CH⁶⁺ at a bond length of 0.8, 4dπ state: a lower bound for an excited state, by cutting at its nodes

An electron moves around two fixed nuclei on the z axis: A, of charge 6, at z = −0.4, and B, of charge 1, at z = 0.4. Its distances are a from A and b from B. In atomic units, without the constant Coulomb energy between A and B,
  H = −∇²/2 + V, with V = −6/a − 1/b.
Use the prolate spheroidal coordinates λ = 5(a + b)/4 and μ = 5(a − b)/4, and let p = λ² − μ², so that λ ≥ 1, −1 ≤ μ ≤ 1 and V = 25μ/(2p) − 35λ/(2p). The eigenfunctions with angular momentum 1 about the axis can be taken to be (x + iy) times a function of λ times a function of μ. E is the energy of the one with one node in λ and one node in μ, named here by its united-atom limit. Numerically, E ≈ −1.53823 (computed). The task is to prove E ≥ −1.54 without a basis set.

With the factor x + iy taken out, 0.32p(H + 1.54) acts as the sum of
  L = −(λ² − 1)∂²/∂λ² − 4λ∂/∂λ + 0.4928λ² − 5.6λ and
  M = −(1 − μ²)∂²/∂μ² + 4μ∂/∂μ + 4μ − 0.4928μ².
Let F be L's eigenvalue with one node, and G be M's with one node. If −1.54 is replaced by a higher energy, F + G falls, because p > 0, and it vanishes at E. So the claim is that F + G ≥ 0. Numerically F ≈ −3.9291 and G ≈ 3.9415, so the two lower bounds can afford to lose 0.0124 between them.

To bound an eigenvalue with n nodes, cut the range at any n points. Vanishing there is n conditions, so by the min–max principle the eigenvalue is at least the lowest of the pieces' own lowest eigenvalues, for functions that vanish at the cuts. Nothing is lost if the cuts are at the true nodes. By Barta's inequality, a piece's lowest eigenvalue is at least the infimum of w = Lφ/φ, or Mφ/φ, for any smooth φ that is positive inside it. Take φ to be exp(−S) times a factor that vanishes at the cuts, with separate coefficients in S on each piece. Each round works on one variable, and first tries moving its cuts, if any are free to move. If there are none, or that wins back too little of the loss, it adds a term instead. The terms to try are drawn at random from a short list, with some constants sized from the computed mean of λ on its outermost piece. They are judged by the total over the pieces, since moving the cuts can share out a gain. Optimized values are only computed. The losses come from the printed numbers, as does the final percentage, which is rounded up.

A hydrogen-like 4d orbital with this energy has its radial node at r ≈ 1.71. At that distance from the axis in the midplane, λ = √(1 + 6.25r²), so first cut at λ = 4.4.
On 1 ≤ λ ≤ 4.4, with φ = (4.4 − λ) exp(−αλ),
  w = −α²(λ² − 1) + (4α − 5.6)λ + 0.4928λ² − 2α(λ² − 1)/(4.4 − λ) + 4λ/(4.4 − λ).
The best choice is α ≈ 0.340, for which inf w ≈ −4.76.
On λ ≥ 4.4, with φ = (λ − 4.4) exp(−αλ),
  w = −α²(λ² − 1) + (4α − 5.6)λ + 0.4928λ² + 2α(λ² − 1)/(λ − 4.4) − 4λ/(λ − 4.4).
The best choice is α ≈ 0.575, for which inf w ≈ −4.48.

First cut μ at the node of the united atom's spherical harmonic, μ = 0.
On −1 ≤ μ ≤ 0, with φ = −μ exp(−αμ),
  w = 2α(1 − μ²)/μ + 4 − α²(1 − μ²) + (4 − 4α)μ − 0.4928μ².
The best choice is α ≈ 0.000, for which inf w ≈ −0.5.
On 0 ≤ μ ≤ 1, with φ = μ exp(−αμ),
  w = 2α(1 − μ²)/μ + 4 − α²(1 − μ²) + (4 − 4α)μ − 0.4928μ².
The best choice is α ≈ 0.279, for which inf w ≈ 6.1.

Round 1. The bounds lose 0.83 on F and 4.4 on G, so work on G. The lowest piece is −1 ≤ μ ≤ 0. A piece's level rises as it shrinks, so adjust the cut numerically, towards equal bounds. Rounded, the new cut is at μ = −0.303, and inf w on the pieces is 3.915 and 3.908.

Round 2. The bounds lose 0.83 on F and 0.034 on G, so work on F. An attempt to move the cut gains little. The piece whose bound is furthest below its own computed level is λ ≥ 4.4, where the best S is about 0.575λ, for which w is 12.50, −3.47, −4.22, 7.06 and 72.70 at λ = 4.6, 6, 8.7, 15.4 and 28.6. Try another term in S:
  term | inf w on each piece
  ln(1 + λ) | −4.159, −3.646
  1/(10 + λ) | −4.284, −3.742
  λ² | −4.370, −4.485
On the unbounded piece, λ² or λ³ would send w to −∞, so neither is ever used there, and the last entry in such a row is just the old bound.
Keep ln(1 + λ), which has the highest total, so that S = αλ + β ln(1 + λ).

Round 3. The bounds lose 0.23 on F and 0.034 on G, so work on F. The lowest piece is 1 ≤ λ ≤ 4.4. A piece's level rises as it shrinks, so adjust the cut numerically, towards equal bounds. Rounded, the new cut is at λ = 4.306, and inf w on the pieces is −3.984 and −3.982.

Round 4. The bounds lose 0.055 on F and 0.034 on G, so work on F. An attempt to move the cut gains little. The piece whose bound is furthest below its own computed level is λ ≥ 4.306, where the best S is about 0.70199λ − 1.066 ln(1 + λ), for which w is −2.301, −3.922, −3.948, −3.458 and −2.158 at λ = 4.5, 5.9, 8.6, 15.3 and 28.5. Try another term in S:
  term | inf w on each piece
  1/(10 + λ) | −3.9422, −3.9591
  λ³ | −3.9489, −3.9822
  ln(λ) | −3.9418, −3.9174
  1/λ | −3.9494, −3.9220
Keep ln(λ), which has the highest total, so that S = αλ + β ln(1 + λ) + γ ln(λ).

Round 5. The bounds lose 0.013 on F and 0.034 on G, so work on G. An attempt to move the cut gains little. The piece whose bound is furthest below its own computed level is −0.303 ≤ μ ≤ 1, where the best S is about 0.66727μ, for which w is 3.958, 3.959, 3.954, 3.940 and 3.917 at μ = −0.2, 0, 0.3, 0.6 and 0.9. Try another term in S:
  term | inf w on each piece
  1/(2 − μ) | 3.9334, 3.9422
  ln(1 + μ²) | 3.9310, 3.9383
  1/(2 + μ) | 3.9318, 3.9411
  μ⁶ | 3.9289, 3.9292
  μ² | 3.9334, 3.9442
Keep μ², which has the highest total, so that S = αμ + βμ².

Round 6. The bounds lose 0.013 on F and 0.0081 on G, so work on F. The lowest piece is 1 ≤ λ ≤ 4.306. A piece's level rises as it shrinks, so adjust the cut numerically, towards equal bounds. Rounded, the new cut is at λ = 4.302, and inf w on the pieces is −3.9345 and −3.9341.

Round 7. The bounds lose 0.0054 on F and 0.0081 on G, so work on G. The lowest piece is −1 ≤ μ ≤ −0.303. A piece's level rises as it shrinks, so adjust the cut numerically, towards equal bounds. Rounded, the new cut is at μ = −0.30354, and inf w on the pieces is 3.9409 and 3.9409.

The bounds are now about −3.9345 and 3.9409, whose sum is safely positive. So it is enough to prove F ≥ −3.938 and G ≥ 3.938. On each piece, try subsets of the terms, and keep the fewest that leave room for rounding. Round their coefficients one at a time, optimizing the rest again. With these rounded coefficients, each piece's inequality is one for a polynomial on an interval, and is proved by Bernstein subdivision:
  1 ≤ λ ≤ 4.302: φ = (4.302 − λ) exp(−S) with S = 0.7137λ − 0.747 ln(1 + λ) − 0.35 ln(λ) gives w ≥ −3.938
  λ ≥ 4.302: φ = (λ − 4.302) exp(−S) with S = 0.70195λ − 0.475 ln(1 + λ) − 0.52 ln(λ) gives w ≥ −3.938
  −1 ≤ μ ≤ −0.30354: φ = (−0.30354 − μ) exp(−S) with S = 0.666μ − 0.003μ² gives w ≥ 3.938
  −0.30354 ≤ μ ≤ 1: φ = (0.30354 + μ) exp(−S) with S = 0.667μ − 0.004μ² gives w ≥ 3.938
Hence F + G ≥ 0, and E ≥ −1.54, which is within 0.12% of the computed E.